A Delsarte–Yudin test of an eigenspace embedding of the Taylor graph of the Higman–Sims group as a ground state of 1/r⁴ on S²¹

N = 352 classical particles lie on the unit sphere in ℝ²², and r is the chord between two. The energy E sums 1/r⁴ over all 61776 pairs, and E₀ is its minimum. The candidate is the vertices of the Taylor graph of the Higman–Sims group, which is distance-regular with intersection array {175, 72, 1; 1, 72, 175}, projected on the eigenspace 35 of its adjacency matrix and normalized.

Bounds are rounded outwards (lower ones down, upper ones up). Unlike other decimals, differences from a bound (also as percentages) use its printed value.

A vertex has 175, 175, 1 others at graph distances 1, 2, 3. The eigenvalue equation for the inner products t_i at distance i reads 175t₁ = 35, 1 + 102t₁ + 72t₂ = 35t₁, 72t₁ + 102t₂ + t₃ = 35t₂, so they are 1/5, −1/5, −1. Their squares sum to 16 over all vertices, which confirms the dimension 352/16 = 22.

With t = x·y = 1 − r²/2, a pair has f(t) = 1/(2 − 2t)². The zonal polynomials of S²¹ are P₁ = t, P₂ = (22t² − 1)/21, P₃ = (8t³ − t)/7, P₄ = (208t⁴ − 48t² + 1)/161, P₅ = (728t⁵ − 260t³ + 15t)/483, … Decimals are calculated from unrounded values, and then rounded.
t | partners n | f | P₂ | P₃ | P₄ | P₅
−1 | 1 | 1/16 | 1 | −1 | 1 | −1
−1/5 | 175 | 25/144 | −1/175 | 17/875 | −367/100625 | −1201/503125
1/5 | 175 | 25/64 | −1/175 | −17/875 | −367/100625 | 1201/503125
So E/N = ½ Σ n f = 56911/1152. The candidate's structure factors S_k = 1 + Σ n P_k are S₁ = 0, S₂ = 0, S₃ = 0, S₄ = 416/575, S₅ = 0, so it's a 3-design. Any configuration's S_k are sums of squares, and for h = Σ c_k P_k,
2E/N = 352c₀ − h(1) + Σ n (f − h) + Σ_(k≥1) c_k S_k.
A bound needs h ≤ f and c₁, c₂, … ≥ 0.

Interpolating f at its own −1, −1/5, −1/5, 1/5, 1/5 gives Newton coefficients 1/16, 5/36, 325/1728, 5125/13824, 4375/6912, and h = 0.289111 + (70625/110592) P₁ + (400225/439296) P₂ + (109375/110592) P₃ + 0.489933 P₄. It proves E₀/N ≥ 49.224, and misses the candidate by (c₄S₄)/2 ≈ 0.18.

In an ideal 4-design, the 351 partners would have Σt = −1, Σt² = 15, Σt³ = −1, Σt⁴ = 1. Radau quadrature puts them at −1 and the roots of 24t² + t − 1, that is at −1, −0.226, 0.1844, with weights 0.36, 159.07, 191.57. Let h touch f nearby. The divided differences of f at −1, −1/4, −1/4, 1/5, 1/5 are
order 0: 1/16, 4/25, 4/25, 25/64, 25/64
order 1: 13/100, 32/125, 41/80, 125/128
order 2: 21/125, 57/100, 33/32
order 3: 67/200, 41/40
order 4: 23/40
Newton's products expand as
t + 1 = 1 + P₁
(t + 1)(t + 1/4) = 13/44 + (5/4) P₁ + (21/22) P₂
(t + 1)(t + 1/4)² = 23/176 + (11/16) P₁ + (63/44) P₂ + (7/8) P₃
(t + 1)(t + 1/4)²(t − 1/5) = 9/1760 + (9/80) P₁ + (10773/22880) P₂ + (91/80) P₃ + (161/208) P₄
So h = 101677/352000 + (127/200) P₁ + 0.91076 P₂ + (3031/3200) P₃ + (3703/8320) P₄. The slack f − h = (1/40)(t + 1)(t + 1/4)²(t − 1/5)²(28 − 23t)/(1 − t)² is nonnegative on [−1, 1). Hence E₀/N ≥ (352c₀ − h(1))/2 = (352 × 101677/352000 − 5163/1600)/2, and
49.225 ≤ E₀/N ≤ 49.402.

These bounds differ by 0.177, which is 8.0% of the 2.22 saved over random positions. Of the slack, 9.0% comes from t = −1/5 and 91.0% from S₄.

Lower degrees give 43.6 (degree 1, contacts at −0.003), 46.0 (degree 2, contacts at −1, 0.04) and 49.15 (degree 3, contacts at −0.241, 0.177).